Klein–Gordon levels of a spinless particle in the cut-off Coulomb potential, from both sides

In the continuum in three dimensions (ħ = c = 1, unit mass), (E − V)²ψ = (1 − ∇²)ψ with V = −2/(r + 3). Bound the lowest positive E for ℓ = 0, ℓ = 1 and ℓ = 2. Errors are relative to the binding energy 1 − E.

Bounds are rounded outwards (lower ones down, upper ones up). Errors come from the printed numbers.

In each sector, and for any φ(r), completing a square gives 1 − ∇² ≥ M = 1 + φ′ + (2ℓ + 2)φ/r − φ². A solution needs (E − V)² ≥ M somewhere, and V ≤ 0, so E ≥ inf L with L = V + √M. From above, a trial energy E < 1 is at or above the level once ⟨(E − V)²⟩ ≥ 1 + ⟨p²⟩ in some state, so any reduced radial function u gives E ≤ ⟨V⟩ + √(1 + ⟨p²⟩ − ⟨V²⟩ + ⟨V⟩²). From a simple start, and with coefficients from convex optimization, each step adds the term that does best and can be rounded and proved in interval arithmetic, with near ties going to the shorter formula. A few of the others, picked by rank, are compared with it, using unrounded and uncertified optima. The tables give L at a few radii, the lower bound's error, and the time to round and prove it. Errors are measured from the middle of a validated node count's interval.

Take ℓ = 0.
1. With φ = 0.4, M = 0.8/r + 0.84 and L ≥ 0.712, tightest at r ≈ 2.2.
2. Adding 1/(2 + r) removes 97% of the error. That gain would be 96% as large with e^(−0.5r) and 47% with r/√(100 + r²). With φ = 0.6692 − 1.33/(2 + r), M = 1.3384/r + 0.55217136 − 2.66/(r(2 + r)) + 1.780072/(2 + r) − 0.4389/(2 + r)² and L ≥ 0.743, tightest at r ≈ 2.0 and ∞.
3. Adding e^(−0.5r) removes 91% of the error. That gain would be 95% as large with r/(25 + r²) and 26% with r/(4 + r²). With φ = 0.663 − 1.25/(2 + r) − 0.038e^(−0.5r), M = 1.326/r + 0.560431 − 2.5/(r(2 + r)) + 1.6575/(2 + r) − 0.076e^(−0.5r)/r + 0.069388e^(−0.5r) − 0.3125/(2 + r)² − 0.095e^(−0.5r)/(2 + r) − 0.001444e^(−r) and L ≥ 0.743824, tightest at r ≈ 1.2 and 3.4.
4. Adding r/√(0.25 + r²) removes 67% of the error. That gain would be 99% as large with 1/(0.1 + r) and 73% with e^(−r). With φ = 0.6702 − 1.29/(2 + r) − 0.0252e^(−0.5r) − 0.001899r/√(0.25 + r²), φ′ + 2φ/r = 1.3404/r − 1.29(4 + r)/(r(2 + r)²) + 0.0126(r − 4)e^(−0.5r)/r − 0.003798(3 + 8r²)/(1 + 4r²)^(3/2) and L ≥ 0.743881, tightest at r ≈ 0.57 and 3.8.
A node count gives 0.7439094 < E < 0.7439095.
step | L(0.6) | L(1.6) | L(3) | L(5) | L(8) | error | time
1 | 0.919 | 0.723 | 0.719 | 0.750 | 0.788 | 12% | 10 ms
2 | 0.74730 | 0.74312 | 0.74343 | 0.74458 | 0.74546 | 0.36% | 80 ms
3 | 0.744000 | 0.743837 | 0.743831 | 0.743949 | 0.744723 | 0.033% | 0.2 s
4 | 0.743882 | 0.743891 | 0.743891 | 0.743910 | 0.744189 | 0.011% | 0.3 s
u = r e^(−0.41r) has ⟨p²⟩ = 0.1681, ⟨V⟩ ≈ −0.32839 and ⟨V²⟩ ≈ 0.11691, so the root is about 1.07658 and E ≤ 0.7482 (1.7%). u = r e^(−0.539√(r² + 6.25)) has ⟨p²⟩ ≈ 0.1677432, ⟨V⟩ ≈ −0.3333258 and ⟨V²⟩ ≈ 0.1182957, so the root is about 1.0772899 and E ≤ 0.743965 (0.022%). The Schrödinger level, near 0.75023 with its rest mass, is too high by about 2.5%.

Take ℓ = 1.
1. With φ = 0.4, M = 1.6/r + 0.84 and L ≥ 0.826, tightest at r ≈ 4.6.
2. Adding 1/(2 + r) removes 97% of the error. That gain would be 97% as large with r/√(25 + r²). With φ = 0.545 − 1.09/(2 + r), M = 2.18/r + 0.702975 − 4.36/(r(2 + r)) + 1.1881/(2 + r) − 0.0981/(2 + r)² and L ≥ 0.83723, tightest at r ≈ 5.6.
3. Adding r/√(25 + r²) removes 90% of the error. That gain would be 92% as large with r e^(−0.5r). With φ = 0.511 − 1.022/(2 + r) + 0.03156r/√(25 + r²), φ′ + 4φ/r = 2.044/r − 1.022(8 + 3r)/(r(2 + r)²) + 0.03156(125 + 4r²)/(25 + r²)^(3/2) and L ≥ 0.837596, tightest at r ≈ 2.8 and 7.0.
A node count gives 0.8376362 < E < 0.8376363.
step | L(2) | L(3.5) | L(5.6) | L(8.4) | L(10) | error | time
1 | 0.881 | 0.831 | 0.828 | 0.840 | 0.846 | 7.2% | 20 ms
2 | 0.84051 | 0.83778 | 0.83723 | 0.83744 | 0.83760 | 0.25% | 70 ms
3 | 0.837725 | 0.837618 | 0.837613 | 0.837615 | 0.837675 | 0.025% | 0.2 s
u = r² e^(−0.4r) has ⟨p²⟩ = 4/25 = 0.16, ⟨V⟩ ≈ −0.23582 and ⟨V²⟩ ≈ 0.06052, so the root is about 1.07475 and E ≤ 0.8390 (0.84%). u = r² e^(−0.461√(r² + 9)) has ⟨p²⟩ ≈ 0.1588310, ⟨V⟩ ≈ −0.2369080 and ⟨V²⟩ ≈ 0.0602389, so the root is about 1.0745778 and E ≤ 0.837670 (0.021%).

Take ℓ = 2. As V ≥ −2/r, N = ½ + √(6.25 − 4) ≈ 2.00000 gives E ≥ N/√(N² + 4) ≥ 0.707 (168%).
1. With φ = 0.38, M = 2.28/r + 0.8556 and L ≥ 0.8861, tightest at r ≈ 8.2.
2. Adding r/(4 + r²) removes 97% of the error. That gain would be 98% as large with r/(2 + r). With φ = 0.446 − 0.7198r/(4 + r²), M = 2.676/r + 0.801084 − 5.0386/(4 + r²) + 0.6420616r/(4 + r²) + 0.92148796r²/(4 + r²)² and L ≥ 0.89041, tightest at r ≈ 4.4 and 10.
3. Adding r/(2 + r) removes 92% of the error. That gain would be 43% as large with r e^(−2r). With φ = 0.043 − 0.1007r/(4 + r²) + 0.411897r/(2 + r), φ′ + 6φ/r = 0.258/r − 0.1007(28 + 5r²)/(4 + r²)² + 0.823794(7 + 3r)/(2 + r)² and L ≥ 0.890544, tightest at r ≈ 4.7, 9.4 and ∞.
A node count gives 0.89055603 < E < 0.89055604.
step | L(3) | L(6) | L(8.9) | L(13) | L(20) | error | time
1 | 0.9377 | 0.8894 | 0.8863 | 0.8904 | 0.8977 | 4.1% | 20 ms
2 | 0.89253 | 0.89050 | 0.89043 | 0.89051 | 0.89103 | 0.13% | 70 ms
3 | 0.890797 | 0.890548 | 0.890545 | 0.890551 | 0.890570 | 0.011% | 0.2 s
u = r³ e^(−0.36r) has ⟨p²⟩ = 81/625 = 0.1296, ⟨V⟩ ≈ −0.170653 and ⟨V²⟩ ≈ 0.031649, so the root is about 1.061637 and E ≤ 0.89099 (0.40%). u = r^3.56 e^(−0.433r) has ⟨p²⟩ ≈ 0.13390104, ⟨V⟩ ≈ −0.17325443 and ⟨V²⟩ ≈ 0.03220900, so the root is about 1.06381819 and E ≤ 0.8905638 (0.0071%).

Without the node counts, the best bounds above put the steps from one of these levels to the next between 0.09363 and 0.09379, and between 0.052874 and 0.052968.